A Coulomb centre in an anisotropic trap

(a) A particle in three dimensions has H = p₁² + p₂² + (1/4)p₃² − 2/r + x² + y² + z², with ħ = 1 and momenta p₁, p₂, p₃ along x, y, z. Enclose its lowest energy E₀.
(b) As in (a), with H = p₁² + p₂² + (9/4)p₃² − 2/r + x² + y² + z².

Bounds are rounded outwards (lower ones down, upper ones up). Gaps and percentages come from the rounded numbers as printed.

(a) Split the coefficient of pᵢ² as sᵢ² + tᵢ². Expanding Σ‖(sᵢ∂ᵢ + κxᵢ/r)ψ‖² ≥ 0 gives Σsᵢ²pᵢ² ≥ (κ/r)Σsᵢ(1 − xᵢ²/r²) − κ², and the last sum is at least that of the two smallest sᵢ, so κ can be set to cancel the Coulomb term. The rest of each kinetic term goes to the trap, as t²p² + w²x² ≥ tw.

All of the kinetic energy: s = (1, 1, 1/2) needs κ = 2/(1/2 + 1) = 4/3, so E₀ ≥ −16/9 > −1.78.

One share for all axes: s = (12/13, 12/13, 6/13) leaves t = (5/13, 5/13, 5/26), and needs κ = 2/(6/13 + 12/13) = 13/9, so E₀ ≥ −169/81 + 5/13 + 5/13 + 5/26 = −2369/2106 > −1.13.

A share for each axis: s = (4/5, 4/5, 12/25) leaves t = (3/5, 3/5, 7/50), and needs κ = 2/(12/25 + 4/5) = 25/16, so E₀ ≥ −625/256 + 3/5 + 3/5 + 7/50 = −7049/6400 > −1.11.

A radial state sees the averages over the axes, (3/4)(−∇² + V) with V = 4r²/3 − 8/(3r); call the bracket's lowest level ε. Take ψ = (1 + 3r/2)φ with φ = e^(−5r/2), so that ψ′/φ = −15r/4 − 1. Averaging over the normalized φ², ⟨rⁿ⁺¹⟩/⟨rⁿ⟩ = (n + 3)/5, so ⟨1/r⟩ = 5/2, ⟨r⟩ = 3/5, ⟨r²⟩ = 12/25, ⟨r³⟩ = 12/25 and ⟨r⁴⟩ = 72/125. Then
  norm = ⟨9r²/4 + 3r + 1⟩ = 27/25 + 9/5 + 1 = 97/25
  kinetic = ⟨225r²/16 + 15r/2 + 1⟩ = 27/4 + 9/2 + 1 = 49/4
  potential = ⟨3r⁴ + 4r³ + 4r²/3 − 6r − 8 − 8/(3r)⟩ = 216/125 + 48/25 + 16/25 − 18/5 − 8 − 20/3 = −5242/375
and ε ≤ (49/4 − 5242/375)/(97/25) = −2593/5820 < −0.44. Hence, from the unrounded value, E₀ ≤ (3/4)ε ≤ −2593/7760 < −0.33.

So −1.11 ≤ E₀ ≤ −0.33, a gap of 30% of the kinetic energy (2.63). Numerically (uncertified) E₀ ≈ −0.630. On the same scale the lower bounds −1.78, −1.13 and −1.11 miss it by 44%, 19% and 18%, and the upper by 11%.

(b) All of the kinetic energy: s = (1, 1, 3/2) needs κ = 2/(1 + 1) = 1, so E₀ ≥ −1.

One share for all axes: s = (4/5, 4/5, 6/5) leaves t = (3/5, 3/5, 9/10), and needs κ = 2/(4/5 + 4/5) = 5/4, so E₀ ≥ −25/16 + 3/5 + 3/5 + 9/10 = 43/80 > 0.53.

A share for each axis: s = (4/5, 4/5, 9/10) leaves t = (3/5, 3/5, 6/5), and needs κ = 2/(4/5 + 4/5) = 5/4, so E₀ ≥ −25/16 + 3/5 + 3/5 + 6/5 = 67/80 > 0.83.

A radial state sees the averages over the axes, (17/12)(−∇² + V) with V = 12r²/17 − 24/(17r); call the bracket's lowest level ε. The state ψ = e^(−a²r²/2) has ⟨rⁿ⁺²⟩/⟨rⁿ⟩ = (n + 3)/(2a²) and ⟨r⟩ = 2/(√π·a), and kinetic energy 3a²/2. So ⟨−∇² + V⟩ = 3a²/2 + 18/(17a²) − 48a/(17√π), which has a minimum near a = 1.08, and a = 1 gives ε ≤ 3/2 + 18/17 − 48/(17√π) < 0.97. Hence, from the unrounded value, E₀ ≤ (17/12)ε ≤ 29/8 − 4/√π < 1.37.

So 0.83 ≤ E₀ ≤ 1.37, a gap of 21% of the kinetic energy (2.59). Numerically (uncertified) E₀ ≈ 1.122. On the same scale the lower bounds −1.00, 0.53 and 0.83 miss it by 82%, 23% and 11%, and the upper by 9.6%.